The magnetization curve of the spin-½ Heisenberg asymmetric sawtooth chain

Each cell n ∈ ℤ has spins aₙ and bₙ of length ½ (ħ = 1), and

H = H₀ − h Sᶻ_total, with H₀ = Σₙ [aₙ·bₙ + 0.5 bₙ·aₙ₊₁ + 2 aₙ·aₙ₊₁].

Bound M, the ground state's Sᶻ per cell, for h ≥ 0.

Bounds on energies, M and h are rounded outwards (lower ones down, upper ones up). Widths come from the printed bounds.

Let e(h) be the ground-state energy per cell. At h = 3.6, the translates of

K = 0.5 a₁·b₁ + 0.5 a₂·b₂ + 0.25 b₁·a₂ + 0.25 b₂·a₃ + a₁·a₂ + a₂·a₃ − 0.75 aᶻ₁ − 2.1 aᶻ₂ − 0.75 aᶻ₃ − 1.8 bᶻ₁ − 1.8 bᶻ₂

add up to H. The lowest sectors of K begin at −1.216 for total Sᶻ = −½ (10 states), −2.895 for ½ (10), −3.127 for 3/2 (5) and −2.725 for 5/2 (1). So e(3.6) ≥ −3.127.

Below, L ≤ e comes in the same way from clusters of up to eleven spins, with optimized weights. These are separate certificates, which are not printed, and L(3.6) = −2.991 improves on the bound from K. A matrix-product state with ⟨H₀⟩ ≤ ε and magnetization m (both rounded safely) gives e ≤ U = ε − hm, rounded up. Reversing all spins shows that M ≥ 0 for h > 0. A ground state at h is a trial state at h′, so (h′ − h)M ≤ U(h) − L(h′), and the best h′ on each side gives the last column. A cluster certificate proves M = 1 for h > 4.766.

h | ε | m | U | L | proved M
0 | −1.0558 | 0 | −1.0558 | −1.076 | within ±0.30
0.4 | −0.9762 | 0.41 | −1.1402 | −1.175 | 0.16 to 0.53
0.8 | −0.9366 | 0.4814 | −1.3217 | −1.366 | 0.36 to 0.56
1.2 | −0.9069 | 0.5116 | −1.5208 | −1.565 | 0.43 to 0.58
1.6 | −0.8684 | 0.539 | −1.7308 | −1.769 | 0.46 to 0.61
2 | −0.8178 | 0.5671 | −1.952 | −1.985 | 0.48 to 0.64
2.4 | −0.7526 | 0.5967 | −2.1846 | −2.216 | 0.51 to 0.68
2.8 | −0.6693 | 0.6287 | −2.4296 | −2.462 | 0.55 to 0.71
3.2 | −0.5625 | 0.6643 | −2.6882 | −2.724 | 0.59 to 0.73
3.6 | −0.4229 | 0.7053 | −2.9619 | −2.991 | 0.62 to 0.78
4 | −0.2322 | 0.7553 | −3.2534 | −3.272 | 0.66 to 0.84
4.4 | 0.0593 | 0.8245 | −3.5685 | −3.586 | 0.74 to 0.90
4.8 | 0.875 | 1 | −3.925 | −3.925 | 1

The trial magnetization rises at every step of this grid until it saturates.

At h = 2.4, the rows 1.6 and 3.6 give (−1.769 + 2.1846)/0.8 ≤ M ≤ (−2.1846 + 2.991)/1.2. That interval depends on the cluster (a run of sites in the order a₁, b₁, a₂, …) as follows. The row a₁…a₃ beats the −3.127 of K on the same cluster, because K has simple weights in place of the optimal ones.

best of up to three clusters of each length, by the sum of both L | L(1.6) | L(3.6) | M(2.4) | width, as a part of saturation | time
a₁b₁a₂ | −2.313 | −3.31 | 0 to 0.94 | 94% | 0.03 s
a₁…b₂ | −2.308 | −3.308 | 0 to 0.94 | 94% | 0.03 s
a₁…a₃ | −1.85 | −3.115 | 0.41 to 0.78 | 37% | 0.07 s
a₁…b₃ | −1.849 | −3.114 | 0.41 to 0.78 | 37% | 0.09 s
a₁…a₄ | −1.825 | −3.019 | 0.44 to 0.70 | 26% | 0.09 s
a₁…b₄ | −1.825 | −3.019 | 0.44 to 0.70 | 26% | 0.2 s
a₁…a₅ | −1.782 | −2.993 | 0.50 to 0.68 | 18% | 0.3 s
a₁…b₅ | −1.781 | −2.993 | 0.50 to 0.68 | 18% | 0.7 s
first table (up to 11 spins) | −1.769 | −2.991 | 0.51 to 0.68 | 17% | 2 s

The rounded table can't prove an exactly flat plateau, but it limits how wide one can be. A state of magnetization M has ⟨H₀⟩ ≥ L + hM for every row of the first table. To be a ground state it must lie at or below every trial energy, which is possible only between the fields listed here for chosen values of M.

M | ⟨H₀⟩ ≥ | lowest h | highest h
0 | −1.076 | 0 | (−0.9762 + 1.076)/0.41 ≤ 0.25
1/2 | −0.965 | (−0.965 + 1.0558)/0.5 ≥ 0.18 | (−0.8178 + 0.965)/(0.5671 − 0.5) ≤ 2.20